Bose–Hubbard model on the stacked triangular lattice at fixed chemical potential: moment bootstrap

Each site of the infinite stacked triangular lattice (triangular layers directly above one another) holds any number of bosons, n = b†b. A site has 6 in-plane bonds and 2 interlayer bonds.
H = −Σ_in-plane (b_i†b_j + h.c.) − 0.1 Σ_interlayer (b_i†b_j + h.c.) + 30 Σ n_i(n_i − 1) − 42 Σ n_i.
Bound e, the lowest energy per site over all particle numbers.

Bounds and proved ranges are rounded outwards (lower ends down, upper ends up). Gaps come from the rounded bounds.

For a first lower bound, dropping (b_i − b_j)†(b_i − b_j) ≥ 0 from every bond leaves 30n(n − 1) − 48.2n on each site. For n = 0, 1, 2, … this convex function starts 0, −48.2, −36.4, 35.4, so e ≥ −48.2.

Trial states give the upper bounds −42 from mean-field theory, which has n = 1; −42.088 from a product of clusters of 4 sites. A pair gas starts from n = 1 everywhere, with energy −42. Exciting a bond to the normalized first-order correction to its two sites costs Δ = 60, with matrix element τ = 2 and 0.2 on in-plane and interlayer bonds. Let ψ be the square root of a distribution that excites disjoint bonds with weight y² each, y = 0.033 and 0.0033. As ψ ≥ 0 and no off-diagonal element of H is positive, other hops can be dropped, and a bond that is excited with probability w adds at most w(Δ − 2τ/y). The monomer–dimer recursion gives w ≥ 0.001076 and 0.00001074. With 3 and 1 bonds per site that adds at most −0.198, so e ≤ −42.198.

The bootstrap works with the moments of a large periodic lattice's ground state, which stays a ground state when averaged over the space group, complex conjugation and the global phase. Let 1 be a neighbour of site 0 across an in-plane bond and 2 be a neighbour across an interlayer bond, and average over the choices. Then
e = −42⟨n⟩ + 30⟨b†²b²⟩ − 6⟨b₀†b₁⟩ − 0.2⟨b₀†b₂⟩.
Minimizing this under constraints that the ground state obeys gives a lower bound. For any operators O, the matrix ⟨O†O′⟩ is positive (positivity), and ⟨[H, O]⟩ = 0 (stationarity). As no O can lower the energy, the matrix G(O, O′) = ½⟨O†[H, O′] + O′†[H, O]⟩ is positive too (stability). For example,
G(b, b) = 42⟨n⟩ − 60⟨b†²b²⟩ + 6⟨b₀†b₁⟩ + 0.2⟨b₀†b₂⟩
G(b†, b†) = −42 + 78⟨n⟩ + 60⟨b†²b²⟩ − 6⟨b₀†b₁⟩ − 0.2⟨b₀†b₂⟩
G(n, n) = 6⟨b₀†b₁⟩ + 0.2⟨b₀†b₂⟩
G(b², b²) = 24⟨b†²b²⟩ − 120⟨b†³b³⟩ + 12⟨b₀†²b₀b₁⟩ + 0.4⟨b₀†²b₀b₂⟩
G(b†b², b†b²) = −18⟨b†²b²⟩ − 138⟨b†³b³⟩ − 60⟨b†⁴b⁴⟩ + 12⟨b₀†²b₀b₁⟩ + 0.4⟨b₀†²b₀b₂⟩ + 6⟨b₀†³b₀²b₁⟩ + 0.2⟨b₀†³b₀²b₂⟩
G(b†², b†²) = −48 + 624⟨n⟩ + 696⟨b†²b²⟩ + 120⟨b†³b³⟩ − 24⟨b₀†b₁⟩ − 0.8⟨b₀†b₂⟩ − 12⟨b₀†²b₀b₁⟩ − 0.4⟨b₀†²b₀b₂⟩
G(b, b†b²) = −18⟨b†²b²⟩ − 60⟨b†³b³⟩ + 6⟨b₀†²b₀b₁⟩ + 0.2⟨b₀†²b₀b₂⟩

The first rung is positivity for the operators 1, b₀², b₀³, and b, b† and n on site 0 and its 8 neighbours. Later rungs add stationarity and stability, which grow with the moments in use, and these groups of operators with their adjoints (not counting any that the first rung has):
hops (16 operators): b_i†b_j, n_j on bonds at site 0
cubics (82 operators): b_i, n_i b_i, n_i b_j, b_i†b_j² on the hops' bonds
pairs (33 operators): b_i², b_i b_j there
quartics (49 operators): b_i†²b_i², b_i†²b_i b_j, n_i n_j there
integers: ⟨O†(n₀ − m)(n₀ − m − 1)O′⟩ is positive, for m = 0…3 and O of degree 2 or less
Each dual certificate is checked in interval arithmetic. Its residual is controlled by a priori bounds ⟨b†ᵏbᵏ⟩ ≤ 1.9, 1.5, 0.52, 0.14, … for k = 1, 2, …, which follow from G(bᵏ, bᵏ) ≥ 0.

Each row keeps the earlier constraints. Where there was a choice, the first column shows the gap that each candidate would leave, and the best was taken. Gaps to −42.198 are relative to the size of the best trial state's retained hopping energy, which is 0.393.
gap if added | added | moments | largest matrix | e ≥ | gap | seconds (other candidates excluded)
– | first rung | 15 | 10 | −50.961 | 2230% | 0.02
– | stationarity and stability | 27 | 10 | −50.961 | 2230% | 0.03
hops 471%, cubics 663%, pairs 2230%, quartics 595%, integers 1527% | hops | 156 | 26 | −44.048 | 471% | 0.2
cubics 429%, pairs 464%, quartics 22%, integers 471%* | quartics | 386 | 75 | −42.283 | 22% | 0.7
cubics 20%, pairs 22%, integers 21% | cubics | 1059 | 75 | −42.275 | 20% | 6
pairs 20%, integers 19% | integers | 1059 | 75 | −42.274 | 19% | 6
– | pairs | 1059 | 75 | −42.273 | 19% | 7
The last rung has 67 stationarity equations. Its gap is 240% without stability, 127%* without quartics, 22% without hops, 20% without cubics, 20% without integers and still 19% without stationarity or without pairs. An asterisk means that the solver stalled short of the optimum, and the entry is the best that was certified with those constraints or some of them.

Some optimal moments of the first and last rungs follow. They are uncertified, and quantities at an optimum use their unrounded values. Extremizing a moment on the last rung, with the energy held below the best trial state's, proves a range for it. A dash marks a first-rung moment that isn't in e, or a range that wasn't calculated.
moment | first rung | last rung | proved range
⟨n⟩ | 1.303 | 1.000 | 0.997 to 1.010
⟨b†²b²⟩ | 0.395 | 0.013 | 0.006 to 0.030
⟨b₀†b₁⟩ | 1.303 | 0.108 | 0.064 to 0.123
⟨b₀†b₂⟩ | 1.303 | 0.023 | –
⟨n₀n₁⟩ | – | 0.998 | –
⟨b†³b³⟩ | – | 0.00002 | –
At the last optimum, G(b, b†b²)² ≤ G(b, b) G(b†b², b†b²) reads 0.114² ≤ 41.9 × 0.456. The bounds leave open whether the density is exactly 1. In all, −42.273 ≤ e ≤ −42.198. Fitted to the last rung's moments, the operator A ≈ b₀ + 21.7n₀b₀ − 0.22 Σ_in-plane b_j + 0.15 Σ_interlayer b_j − 0.017n₀ Σ_in-plane b_j − 0.084n₀ Σ_interlayer b_j − 3.32 Σ_in-plane n_j b_j + 0.092 Σ_interlayer n_j b_j has ⟨A†A⟩ = 0.00037 before rounding, against 1.0 for its first term alone, so its square is a nearly tight constraint.

With stationarity, stability, hops, quartics and cubics added, at other chemical potentials:
coefficient of Σ n | e ≥ | trial state's e | ⟨n⟩
−12 | −12.34 | −12.19 | 0.964 to 1.002
−27 | −27.282 | −27.198 | 0.990 to 1.004
−57 | −60.28 | −59.43 | 1.22 to 1.69
−72 | −86.17 | −84.66 | 1.64 to 2.03